A parabolic quantum dot with Rashba coupling in a magnetic field

An electron in the continuum plane has H = ½π² + 2r² + ½(σ_xπ_y − σ_yπ_x), with π = p + 1.5(−y, x) for a field B = 3, Pauli matrices σ and ħ = m = e = 1. Enclose E, the lowest level with J = L_z + σ_z/2 = 1/2.

Bounds, including intermediate ones, are rounded outwards (lower ones down, upper ones up). Relative gaps and percentages come from the printed numbers.

The Fock–Darwin frequencies are Ω = √(4 + 2.25) = 2.5 and Ω ± B/2 = 4 and 1. With n₊ and n₋ circular quanta, L_z = n₊ − n₋ and the energy is 2.5 + 4n₊ + n₋. The coupling raises n₊ while turning ↑ to ↓, with the squared element (0.5·4)²(n₊ + 1)/2.5 = 1.6(n₊ + 1), and raises n₋ while turning ↓ to ↑, with 0.1(n₋ + 1). The sector is a chain with energies aᵢ and bonds bᵢ from i to i + 1:
i | n₊, n₋, spin | aᵢ | bᵢ²
0 | 0, 0, ↑ | 2.5 | 1.6
1 | 1, 0, ↓ | 6.5 | 0.1
2 | 1, 1, ↑ | 7.5 | 3.2
3 | 2, 1, ↓ | 11.5 | 0.2
4 | 2, 2, ↑ | 12.5 | 4.8
5 | 3, 2, ↓ | 16.5 | 0.3

Read as a gauge field, the coupling costs 0.25, and the diamagnetic inequality gives H ≥ 2 − 0.25 = 1.75. Completing a square on each mode instead leaves 2.5 − 0.4 for ↑ and 2.5 − 0.1 for ↓, so H ≥ 2.1.

Cutting the chain gives upper bounds. For lower bounds, Cauchy–Schwarz trades each bond b of the tail for shifts −w and −b²/w of its two sites. If the tail then stays above ε, there are at most as many levels below ε as negative pivots dᵢ = aᵢ − ε − bᵢ²/dᵢ₊₁.

Keep 3 sites, with w alternating between 0.35 and 0.02 from b₂ on. Site 3 becomes 11.5 − 0.02 − 3.2/0.35 ≥ 2.33714, and site 4 becomes 12.5 − 0.35 − 0.2/0.02 ≥ 2.15000. Every two sites these rise by 0.43 and 0. At ε = 2.13201:
  d₂ = 5.36799 − 0.35 ≈ 5.01799
  d₁ = 4.36799 − 0.1/5.01799 ≈ 4.3480617
  d₀ = 0.36799 − 1.6/4.3480617 ≈ 0.0000099
With no negative pivots, E ≥ 2.13201. The plain cut at ε = 2.13213 has
  d₂ = 5.36787
  d₁ = 4.36787 − 0.1/5.368 ≈ 4.34924
  d₀ = 0.36787 − 1.6/4.34924 ≈ −0.000010
With one negative pivot, E ≤ 2.13213.

Keep 4 sites, with w alternating between 0.02 and 0.34 from b₃ on. Site 4 becomes 12.5 − 0.34 − 0.2/0.02 ≥ 2.16000000, and site 5 becomes 16.5 − 0.02 − 4.8/0.34 ≥ 2.36235294. Every two sites these rise by 0 and 0.29. At ε = 2.13202153:
  d₃ = 9.36797847 − 0.02 ≈ 9.347978
  d₂ = 5.36797847 − 3.2/9.347978 ≈ 5.025658
  d₁ = 4.36797847 − 0.1/5.025658 ≈ 4.34808058
  d₀ = 0.36797847 − 1.6/4.34808058 ≈ 0.0000000090
With no negative pivots, E ≥ 2.13202153. The plain cut at ε = 2.13202177 has
  d₃ = 9.36797823
  d₂ = 5.36797823 − 3.2/9.36798 ≈ 5.026389
  d₁ = 4.36797823 − 0.1/5.026389 ≈ 4.348083232
  d₀ = 0.36797823 − 1.6/4.348083232 ≈ −0.0000000065
With one negative pivot, E ≤ 2.13202177.

In exact arithmetic, with gaps relative to the oscillator energy 2.5:
sites | first w | lower | upper | relative gap | seconds
1 | 0.37 | 2.12 | 2.51 | 0.16 | 0.03
2 | 0.02 | 2.1320 | 2.1336 | 6.4e-4 | 0.04
3 | 0.35 | 2.13201 | 2.13213 | 4.8e-5 | 0.04
4 | 0.02 | 2.13202153 | 2.13202177 | 9.6e-8 | 0.04

The eigenstate's weights on sites 0 to 3 are about 0.9216, 0.0780, 3.1e-4 and 1.1e-5 (uncertified). They give ⟨σ_z⟩ ≈ 0.844. Second-order perturbation theory from site 0 gives 2.5 − 1.6/4 ≈ 2.1000, which is below the best lower bound by 1.3% of 2.5.

The lowest level at six values of J:
J | without the coupling | lower | upper
3/2 | 6.5 | 5.81425 | 5.81426
1/2 | 2.5 | 2.13202 | 2.13203
−1/2 | 2.5 | 2.37641 | 2.37642
−3/2 | 3.5 | 3.28026 | 3.28027
−5/2 | 4.5 | 4.19868 | 4.19869
−7/2 | 5.5 | 5.12653 | 5.12654
Of these, J = 1/2 is the lowest. Any other J has n₊ ≥ 2 or n₋ ≥ 4, so its quanta carry at least 4. Completing squares with a share 0.3 of that energy absorbs the coupling, and leaves at least 2.5 + 0.7·4 + min(−0.4/0.3, −0.1/0.3) ≥ 3.966, so J = 1/2 is the ground state.